Bounds on the lowest ²E′ and ⁴A₂′ levels of three electrons on three charges 3/2 (equilateral triangle, R = 1 bohr)

Three electrons move in the continuum around fixed point charges: X(1), X(2) and X(3) form an equilateral triangle of side R, where R = 1. In atomic units Ĥ = h₁ + h₂ + h₃ + 1/r₁₂ + 1/r₁₃ + 1/r₂₃, with h = −∇²/2 − (3/2)/r_X(1) − (3/2)/r_X(2) − (3/2)/r_X(3). Energies omit the Coulomb energy among the centres, 3·(9/4)/1 = 6.75. The point group is D3h, with X(1) at (0.58, 0, 0), X(2) at (−0.29, 0.50, 0) and X(3) at (−0.29, −0.50, 0). In each of the sectors ²E′ (transforming like x) and ⁴A₂′ (transforming like y(3x² − y²)), the levels are E₀ ≤ E₁ ≤ …, with each multiplet counted once. Enclose E₀.

Bounds are rounded outwards (lower ones and ρ down, upper ones up). Percentage gaps come from the printed numbers.

The simplest bound unites the centres. With the hydrogen-like g_A = −∇²/2 − 4.5/r_A, h = (1/3)g_X(1) + (1/3)g_X(2) + (1/3)g_X(3), so dropping the repulsion and filling each g's shells gives at least −22.78125 for doublets (1s² 2s) and −15.1875 for quartets (1s 2s 2p). The states of h below −0.48 are counted by the eigenvalues above 1 of its Birman–Schwinger kernel. Expanding that in 1518 Sturmians, with a bound on the rest, shows that eigenvalue number 31 is at most 0.938, so there are only 30: 7×a₁′ + 6×e′ + 4×a₂″ + 3×e″ + a₂′. Gaussian orbitals |i⟩ approximate those, and 2×e′ + e″ + 2×a₁′ + a₂″ more allow for correlation. Bounds on their residuals prove h ≥ Σ eᵢ|i⟩⟨i| − 0.48(1 − P), where P projects on all 39. These are the main ones used below, with their radius about the centre of charge and their e:

orbital | √⟨r²⟩ | e
1a₁′ | 0.811 | −4.591
1e′ | 1.24 | −2.587
1a₂″ | 1.54 | −2.025
2a₁′ | 2.19 | −1.650
2e′ | 2.5 | −1.195
3e′ | 3.0 | −1.098
1e″ | 2.6 | −1.098
4e′ | 4.9 | −0.662
1a₂′ | 4.1 | −0.642

Without repulsion a configuration has its bare energy, the sum of its e. Bazley's projection restores part of the repulsion: by Cauchy–Schwarz, 1/r₁₂ is at least the operator that is (Q r₁₂ Q)⁻¹ on a set Q of orbital pairs and 0 elsewhere. One use of it is to split Ĥ into pairs, as half the sum of hᵢ + hⱼ + 2/rᵢⱼ. Each term is then above −5.795 (³E′) as a triplet and −7.086 (¹A₁′) as a singlet. That gives (3/4)(−5.795 − 7.086) ≥ −9.661 for doublets, which have on average 3/2 pairs of each kind, and (3/2)(−5.795) ≥ −8.693 for quartets, whose three pairs are all triplets. With the three projected repulsions kept together, a state with an electron outside P is only known to lie above the other two electrons' bound plus that electron's −0.48. That is a ceiling on the bounds, at −8.082 − 0.48 = −8.562 for doublets and −6.461 − 0.48 = −6.941 for quartets. With all pairs in Q, the sectors with the lowest bounds are:

sector | lowest configuration | bare | configurations | E₀ ≥
²E′ | (1a₁′)² 1e′ | −4.591 − 4.591 − 2.587 = −11.769 | 3416 | −9.180
²A₂″ | (1a₁′)² 1a₂″ | −4.591 − 4.591 − 2.025 = −11.207 | 1766 | −8.861
²A₁′ | (1a₁′)² 2a₁′ | −4.591 − 4.591 − 1.650 = −10.832 | 1890 | −8.780
²E″ | (1a₁′)² 1e″ | −4.591 − 4.591 − 1.098 = −10.280 | 3172 | ceiling
²A₂′ | (1a₁′)² 1a₂′ | −4.591 − 4.591 − 0.642 = −9.824 | 1522 | ceiling
⁴A₂′ | 1a₁′ (1e′)² | −4.591 − 2.587 − 2.587 = −9.765 | 758 | −7.727
⁴E″ | 1a₁′ 1e′ 1a₂″ | −4.591 − 2.587 − 2.025 = −9.203 | 1502 | −7.321
⁴E′ | 1a₁′ 1e′ 2a₁′ | −4.591 − 2.587 − 1.650 = −8.828 | 1540 | −7.207
⁴A₁′ | 1a₁′ 1e′ 2e′ | −4.591 − 2.587 − 1.195 = −8.373 | 790 | ceiling
⁴A₂″ | 1a₁′ 1e′ 1e″ | −4.591 − 2.587 − 1.098 = −8.276 | 796 | ceiling

The next bare energies in ²E′ are (1a₁′)² 2e′ at −10.377, (1a₁′)² 3e′ at −10.280 and (1a₁′)² 4e′ at −9.844. The next bare energies in ⁴A₂′ are 1a₁′ 1e′ 2e′ at −8.373, 1a₁′ 1e′ 3e′ at −8.276 and 1a₁′ 1e′ 4e′ at −7.840. With Q limited to pairs of the lowest orbitals (42 s in all), the ceiling and the first two levels' bounds are:

orbitals | ²E′ ceiling | E₀ ≥ | E₁ ≥ | ⁴A₂′ ceiling | E₀ ≥ | E₁ ≥
3 | −8.676 | −9.392 | −9.376 | −7.097 | −7.859 | −7.722
4 | −8.671 | −9.387 | −9.371 | −7.006 | −7.859 | −7.722
5 | −8.649 | −9.365 | −9.343 | −6.995 | −7.841 | −7.711
9 | −8.642 | −9.319 | −8.825 | −6.982 | −7.816 | −7.165
13 | −8.640 | −9.313 | −8.823 | −6.981 | −7.812 | −7.164
18 | −8.634 | −9.303 | −8.783 | −6.977 | −7.805 | −7.126
30 | −8.629 | −9.294 | ceiling | −6.973 | −7.798 | ceiling
36 | −8.606 | −9.232 | ceiling | −6.955 | −7.748 | ceiling
39 | −8.562 | −9.180 | ceiling | −6.941 | −7.727 | ceiling

For a normalized ψ of K symmetrized correlated Gaussians, λ = ⟨Ĥ⟩ is an upper bound and r = (Ĥ − λ)ψ is the residual. If λ < ρ ≤ E₁, then (Ĥ − E₀)(Ĥ − ρ) ≥ 0, which gives Temple's E₀ ≥ λ − ‖r‖²/(ρ − λ). Even with half its kinetic energy, h is certified to stay above −6.1. So with T the electrons' kinetic energy and any s > 0, Ĥ + c ≥ (T + s)/2 for c = 18.3 + s/2. Dividing the product by Ĥ + c discounts the residual's short wavelengths, and gives the weighted bound E₀ ≥ λ − μ(ρ + c)/(ρ − λ) for a certified μ ≥ 2⟨r|(T + s)⁻¹|r⟩. Both norms are rounded up far enough to cover the rounding of λ.

²E′ has ρ = −8.562, s = 5 and c = 20.8:

K | λ | ‖r‖² | μ | Temple's bound | weighted bound | seconds
2 | −8.902 | 7.07 | 0.267 | −29.7 | −18.513 | 0.4
4 | −9.003 | 4.97 | 0.131 | −20.3 | −12.639 | 0.8
8 | −9.053 | 3.66 | 0.0657 | −16.51 | −10.691 | 1.9
16 | −9.078 | 2.84 | 0.0284 | −14.59 | −9.752 | 6.2
32 | −9.089 | 1.59 | 0.00881 | −12.11 | −9.294 | 18
64 | −9.0931 | 0.875 | 0.00258 | −10.75 | −9.1526 | 58
128 | −9.0940 | 0.451 | 0.000698 | −9.942 | −9.1101 | 210

In the last row ρ − λ = 0.5320, so the weighted bound subtracts 0.000698·12.238/0.5320 ≤ 0.0161.

⁴A₂′ has ρ = −6.941, s = 5 and c = 20.8:

K | λ | ‖r‖² | μ | Temple's bound | weighted bound | seconds
2 | −7.563 | 5.81 | 0.197 | −16.91 | −11.953 | 0.3
4 | −7.641 | 4.36 | 0.0883 | −13.87 | −9.390 | 0.9
8 | −7.679 | 2.93 | 0.0297 | −11.65 | −8.237 | 2.3
16 | −7.691 | 1.30 | 0.00897 | −9.43 | −7.857 | 6.1
32 | −7.6954 | 0.834 | 0.00221 | −8.81 | −7.7360 | 18
64 | −7.6963 | 0.444 | 0.000587 | −8.285 | −7.7071 | 63
128 | −7.69653 | 0.220 | 0.000130 | −7.988 | −7.69892 | 220

In the last row ρ − λ = 0.75553, so the weighted bound subtracts 0.000130·13.859/0.75553 ≤ 0.00239.

Here are the lower bounds together. In brackets is each one's gap to the best upper bound, relative to the ionization energy (the ion's ground energy, from a separate trial function, less this level's upper bound: −8.028 + 9.094 = 1.066 for ²E′) and the mean electron repulsion (1.911 for ⁴A₂′).

method | ²E′ | ⁴A₂′
united centres | −22.782 (1284%) | −15.188 (392%)
bare | −11.769 (251%) | −9.765 (108%)
pairs | −9.661 (53%) | −8.693 (52%)
Bazley, 39 orbitals | −9.180 (8.1%) | −7.727 (1.6%)
Temple | −9.942 (80%) | −7.988 (15%)
weighted | −9.1101 (1.5%) | −7.69892 (0.13%)
E₀ ∈ | [−9.1101, −9.0940] | [−7.69892, −7.69653]

⁴A₂′ − ²E′ is in [1.39508, 1.41357], and the first row whose bound on ⁴A₂′ proves that order is "pairs". Adding 6.75 for the centres puts ²E′ above −2.361, at least 1.014 above separated centres with one 1s electron on a charge 3/2, one 1s electron on another charge 3/2 and one 1s electron on another charge 3/2 (−9/8 − 9/8 − 9/8 = −3.375). Adding 6.75 for the centres puts ⁴A₂′ above −0.949, at least 2.426 above separated centres with one 1s electron on a charge 3/2, one 1s electron on another charge 3/2 and one 1s electron on another charge 3/2. The lowest doublet is ²E′, as the same methods give ²A₂″ ≥ −8.861, ²A₁′ ≥ −8.780 and at least −8.562 in every other sector. The lowest quartet is ⁴A₂′, as the same methods give ⁴E″ ≥ −7.321, ⁴E′ ≥ −7.207 and at least −6.941 in every other sector. The last trial functions have these means, which are not bounds (Σ runs over the electrons or their pairs, and equivalent centres are averaged):

state | kinetic energy | r₁₂ | Σ1/rᵢⱼ | Σ1/r_X(1)
²E′ | 4.805 | 1.62 | 2.398 | 3.621
⁴A₂′ | 5.369 | 1.84 | 1.911 | 3.328